A Landau-level droplet of six spin-polarized fermions at L = 34 with Coulomb repulsion: bounds from smaller clusters

Six spin-polarized fermions in the plane are restricted to one Landau level, with orbitals of angular momentum 0, 1, 2, … and total angular momentum L = 34, which leaves 235 states. A pair of relative angular momentum m (odd) has the energy V_m = (2m − 1)!!/(2m)!!, which is 1/r in the lowest level, scaled. Bound the least interaction energy E.

Bounds are rounded outwards (lower ones down, upper ones up), the certificate's constant down, and the first term of each S(x) up. Gaps come from the printed numbers.

The energy is Σ V_m n_m, where n_m ≥ 0 is the mean number of pairs with that m, so conditions on the n_m bound it from below. The m of the 15 pairs sum to 6/2 times the part of L that isn't in the centre of mass, so Σ m n_m ≤ 6·34/2 = 102, a mean m ≤ 34/5. The optimum, on the convex hull of V_m, is n₅ = 1.5 and n₇ = 13.5, with V₅ = 63/256 and V₇ = 429/2048, so E ≥ 1.5·(63/256) + 13.5·(429/2048) → 3.19.

The guiding-centre structure factor at wave number √x is a mean square. Averaged over directions, that says S(x) = 3 exp(x/2) + Σ n_m L_m(x) ≥ 0, with Laguerre's L_m. With the first term rounded up, that optimum has S(0.5) ≈ 3.86 + 1.5·(−0.446) + 13.5·(−0.518) ≈ −3.8. Imposing it at 19 points up to x = 5 gives 3.59, at n₃ ≈ 4.95, n₅ ≈ 5.33, n₁₁ ≈ 0.417 and n₁₃ ≈ 4.30 (rounded afterwards). The rounded certificate is V_m ≥ 0.3832 − 0.0167 m + 0.0891 L_m(0.5) + 0.0263 L_m(0.6) for m = 1, 3, …, 33, so E ≥ 15·0.3832 − 0.0167·102 − 0.0891·3.86 − 0.0263·4.05 ≥ 3.59.

Clusters give another bound. Let e_k(M) be the least energy of k particles with angular momentum M. Any k of the six have the same energy per pair as the whole, and a mean internal M ≤ 34(k − 1)/5, so the lower convex hull of e_k over all M ≤ 34 bounds that energy. Only M near the mean are listed, but the hull also takes in the others, bounded by diagonalization or by the hull for k − 1.
k = 3, mean M ≤ 68/5: for M = 9 to 18, e₃ ≥ 0.8085, 0.8085, 0.7785, 0.6986, 0.6986, 0.6823, 0.6234, 0.6234, 0.6117, 0.5682. The hull rests on M = 12 and 15, so E ≥ (15/3)·[(7/15)·0.6986 + (8/15)·0.6234] ≥ 3.29.
k = 4, mean M ≤ 102/5: for M = 16 to 25, e₄ ≥ 1.6519, 1.6131, 1.4733, 1.4733, 1.4423, 1.4038, 1.3289, 1.3289, 1.305, 1.2838. The hull rests on M = 18 and 22, so E ≥ (15/6)·[(2/5)·1.4733 + (3/5)·1.3289] ≥ 3.46.
k = 5, mean M ≤ 136/5: for M = 23 to 32, e₅ ≥ 2.7221, 2.6774, 2.5357, 2.5227, 2.4924, 2.4533, 2.4124, 2.2875, 2.2875, 2.2562. The hull rests on M = 25 and 30, so E ≥ (15/10)·[(14/25)·2.5357 + (11/25)·2.2875] ≥ 3.63.

From above, the best single configuration, in the orbitals 3, 4, 5, 6, 7, 9, has n₁, n₃, …, n₁₅ ≈ 2.89, 2.19, 2.02, 2.35, 2.32, 1.81, 1.02, 0.39 and, from all its unrounded n_m, E ≤ 4.08. Diagonalization gives 1.48, 4.01, 2.65, 1.67, 1.46, 1.31, 1.01, 0.74 and E ≤ 3.84.
bound | largest matrix | E ≥ | gap/3.84 | time
pairs | 1 | 3.19 | 17% | –
pairs and S(x) | 1 | 3.59 | 6.5% | 7 ms
k = 3 | 27 | 3.29 | 14% | 10 ms
k = 4 | 150 | 3.46 | 9.9% | 50 ms
k = 5 | 333 | 3.63 | 5.5% | 0.2 s

For L = 31 to 36, the best of these methods, rerun at each L, put E in [3.82, 4.03], [3.75, 3.99], [3.69, 3.86], [3.63, 3.84], [3.58, 3.72], [3.52, 3.71].